Two strictly correlated electrons in a power-law cloud with a dome-shaped core

In continuous three-dimensional space, two electrons have a density ρ that is the sum of a part ∝ (1 − r²/4)² for r < 2, holding 0.5, and a part ∝ (1 + r²/16)⁻⁵, holding 1.5. Pairs at distance d repel with w = 1/d. V is the least mean repulsion of any plan, a joint distribution of the two positions with density ρ.

Bounds on the repulsion are rounded outwards (lower ones down, upper ones up). Gaps come from the printed numbers.

The distance is at most r₁ + r₂, with equality on opposite sides of the centre. Its mean is therefore at most ∫rρ ≈ 0.5·1.09375 + 1.5·2.716 ≈ 4.621, and as w is falling and convex, V ≥ w(∫rρ) ≥ 0.216. Placing the second electron at −r₁ gives V ≤ ∫ρ/(4r) ≤ 0.328. Convexity also makes it best to match small radii with large ones, since swapping partners brings two distances closer together whenever one pair has both larger radii. With N(r) the mean number within r, the optimal plan has N(r₁) = t and N(r₂) = 2 − t, for t uniform in (0, 1). The two radii meet at r = 1.93.

To bound its energy, cut t into K equal slices. Since w is convex, a pair's mean repulsion in a slice is at least w at its mean distance (Jensen), and at most the chord of w there, drawn across all distances that the positions' ranges allow (w at the least, if they are unbounded). For K = 5, with the chords from unrounded radii:
t | inner radius | outer radius | mean distance | repulsion ≥ | ≤
0 to 0.2 | 0 to 0.846 | 4.23 to ∞ | 0.620 + 5.53 | 0.1626 | 0.2363
0.2 to 0.4 | 0.846 to 1.12 | 3.35 to 4.23 | 0.9901 + 3.743 | 0.2112 | 0.2145
0.4 to 0.6 | 1.12 to 1.36 | 2.78 to 3.35 | 1.2409 + 3.0508 | 0.2330 | 0.2351
0.6 to 0.8 | 1.36 to 1.61 | 2.34 to 2.78 | 1.481 + 2.556 | 0.2477 | 0.2497
0.8 to 1 | 1.61 to 1.93 | 1.93 to 2.34 | 1.761 + 2.135 | 0.2566 | 0.2590

Averaging over the slices, with the last upper bound standing for V in gap/V:
K | V ≥ | V ≤ | gap/V | time
1 | 0.216 | 0.517 | 135% | <0.01 s
2 | 0.220 | 0.296 | 34% | <0.01 s
5 | 0.22222 | 0.23892 | 7.5% | <0.01 s
20 | 0.22312 | 0.22528 | 0.97% | 0.03 s
100 | 0.223288 | 0.223537 | 0.11% | 0.1 s
500 | 0.223312 | 0.223346 | 0.015% | 0.7 s

The dual certificate is the Kantorovich potential u, with u′(r) = w′(r + f), where f is the partner's radius, and u(∞) = 0. Then u(r₁) + u(r₂) − w(d) is greatest on the plan, where it equals 0.416, so V = ∫ρu − 0.416. Uncertified values:
r | N(r) | f | w(r + f) | u(r) | u(f)
0.29 | 0.010 | 8.27 | 0.117 | 0.414 | 0.119
0.51 | 0.050 | 5.99 | 0.154 | 0.410 | 0.160
0.76 | 0.151 | 4.59 | 0.187 | 0.402 | 0.201
0.99 | 0.298 | 3.73 | 0.212 | 0.393 | 0.235
1.2 | 0.465 | 3.14 | 0.230 | 0.383 | 0.263
1.4 | 0.635 | 2.70 | 0.244 | 0.372 | 0.288
1.5 | 0.717 | 2.52 | 0.249 | 0.366 | 0.299
1.8 | 0.926 | 2.08 | 0.258 | 0.346 | 0.327
2 | 1.033 | 1.87 | 0.258 | 0.333 | 0.341
2.6 | 1.321 | 1.45 | 0.247 | 0.294 | 0.368
3.3 | 1.586 | 1.14 | 0.225 | 0.255 | 0.386
4.6 | 1.851 | 0.757 | 0.187 | 0.200 | 0.402